Handy–Bessis bounds for the potential 0.1/r⁶ − 2/r + 0.1r (four dimensions, ℓ = 2)

A particle in four dimensions has H = p² + V(r), with V = 0.1/r⁶ − 2/r + 0.1r and ħ = 2m = 1. Its angular momentum is ℓ = 2. Bound the lowest level of this sector, E₀.

Bounds, including derived ones, are rounded outwards (lower ones down, upper ones up). Widths and widening factors come from the printed numbers.

The reduced radial function u obeys −u″ + Uu = Eu, with U = 0.1r⁻⁶ + 8.75r⁻² − 2r⁻¹ + 0.1r, and vanishes at the origin faster than any power. The lowest state has no node, so μₜ = ∫rᵗu dr are the moments of a positive measure. For a test function h, (H − E)h = R with
  R = −h″ + (0.1r − 2r⁻¹ + 8.75r⁻² + 0.1r⁻⁶ − E)h.
At E = E₀, ∫Ru dr = 0. Taking h = rᵗ for any integer t gives
  0.1μₜ₊₁ − Eμₜ − 2μₜ₋₁ − 0.25(2t + 5)(2t − 7)μₜ₋₂ + 0.1μₜ₋₆ = 0
With μ₀ = 1, in terms of E, μ₁, μ₋₁, μ₂, μ₋₂, μ₋₃ and μ₋₄,
  μ₋₆ = 10E − μ₁ + 20μ₋₁ − 87.5μ₋₂
  μ₋₇ = −1 + 10Eμ₋₁ + 20μ₋₂ − 67.5μ₋₃
  μ₋₅ = 20 + 10Eμ₁ − 87.5μ₋₁ − μ₂
  μ₋₈ = −μ₋₁ + 10Eμ₋₂ + 20μ₋₃ − 27.5μ₋₄

Their Hankel matrix must be positive, also when weighted by r. Where that fails, some h has R > 0, which the integral above forbids at E₀. At E = 0.53,
  h = r⁴ − 400r² + 3600r − 4000 + 2000r⁻¹
  h″ = 12r² − 800 + 4000r⁻³
  R = 0.1r⁵ − 0.53r⁴ − 42r³ + 568.75r² − 1508r − 7580 + 38440r⁻¹ − 38999.9r⁻² + 13500r⁻³ − 40r⁻⁴ + 360r⁻⁵ − 400r⁻⁶ + 200r⁻⁷
R is positive for r > 0, with minimum 49 at r ≈ 4.68. As h > 0 too, the local energy E + R/h exceeds E, and E₀ > 0.53 (Barta).
At E = 0.76,
  h = r⁵ − 37r⁴ + 490r³ − 2600r² + 4200r − 1500 − 1000r⁻¹ + 2000r⁻²
  h″ = 20r³ − 444r² + 2940r − 5200 − 2000r⁻³ + 12000r⁻⁴
  R = 0.1r⁶ − 4.46r⁵ + 75.12r⁴ − 569.65r³ + 1536.25r² + 3205.5r − 24910 + 40710.1r⁻¹ − 12648.7r⁻² − 10701r⁻³ + 5240r⁻⁴ + 420r⁻⁵ − 150r⁻⁶ − 100r⁻⁷ + 200r⁻⁸
R is positive for r > 0, with minimum 23 at r ≈ 2.69. Here h changes sign at r ≈ 1.92 and 9.66. Kept only where h < 0, so that hR < 0, the test function is a trial state of energy below E, so E₀ < 0.76.
The table has the best bounds found as more moments are used, each with an exactly checked h. Diagonalization guides the search for E. The interval's width is relative to the first excitation energy in this sector, E₁ − E₀ ≈ 0.340.

moments | matrix size | E₀ | width | seconds
r⁻⁵ to r³ | 5 | ≥ 0.43 | — | 0.02
r⁻⁶ to r⁴ | 6 | ≥ 0.51 | — | 0.03
r⁻⁷ to r⁵ | 7 | ≥ 0.56 | — | 0.03
r⁻⁸ to r⁶ | 8 | [0.56, 0.73] | 0.50 | 0.04
r⁻⁹ to r⁷ | 9 | [0.627, 0.73] | 0.30 | 0.05
r⁻¹¹ to r⁹ | 11 | [0.634, 0.658] | 0.071 | 0.07
r⁻¹³ to r¹¹ | 13 | [0.6453, 0.6490] | 0.011 | 0.1
r⁻¹⁵ to r¹³ | 15 | [0.64777, 0.6487] | 0.0027 | 0.2
r⁻¹⁷ to r¹⁵ | 17 | [0.648076, 0.64821] | 3.9×10⁻⁴ | 0.3
r⁻²¹ to r¹⁹ | 21 | [0.6480959, 0.6480998] | 1.1×10⁻⁵ | 0.6

With moments from r⁻¹¹ to r⁹: leaving out the matrix weighted by r widens the interval to [0.622, 0.71], by a factor of 3.7.

Let E* be the lowest level for ℓ = 3. With test functions h,
  R = −h″ + (0.1r − 2r⁻¹ + 15.75r⁻² + 0.1r⁻⁶ − E)h
  0.1μₜ₊₁ − Eμₜ − 2μₜ₋₁ − 0.25(2t + 7)(2t − 9)μₜ₋₂ + 0.1μₜ₋₆ = 0
  μ₋₆ = 10E − μ₁ + 20μ₋₁ − 157.5μ₋₂
  μ₋₇ = −1 + 10Eμ₋₁ + 20μ₋₂ − 137.5μ₋₃
  μ₋₅ = 20 + 10Eμ₁ − 157.5μ₋₁ − μ₂
At E = 0.78,
  h = r⁴ − 500r² + 5200r − 8800 + 5000r⁻¹
  h″ = 12r² − 1000 + 10000r⁻³
  R = 0.1r⁵ − 0.78r⁴ − 52r³ + 913.75r² − 3936r − 9911 + 95600r⁻¹ − 148599.9r⁻² + 68750r⁻³ − 50r⁻⁴ + 520r⁻⁵ − 880r⁻⁶ + 500r⁻⁷
R is positive for r > 0, with minimum 23 at r ≈ 6.16. Also h > 0, so E* > 0.78.
At E = 0.96,
  h = r⁵ − 44r⁴ + 710r³ − 5000r² + 14670r − 18000 + 6400r⁻¹ + 4000r⁻²
  h″ = 20r³ − 528r² + 4260r − 10000 + 12800r⁻³ + 24000r⁻⁴
  R = 0.1r⁶ − 5.36r⁵ + 111.24r⁴ − 1097.85r³ + 4682r² + 1039.3r − 80170 + 261308.6r⁻¹ − 300144.4r⁻² + 80071r⁻³ + 38500r⁻⁴ + 1467r⁻⁵ − 1800r⁻⁶ + 640r⁻⁷ + 400r⁻⁸
R is positive for r > 0, with minimum 5.7 at r ≈ 4.02. Here h changes sign at r ≈ 2.59 and 10.4, so E* < 0.96.
Moments from r⁻²¹ to r¹⁹ put E* in [0.8781560, 0.8781611], and E* − E₀ in [0.2300562, 0.2300652].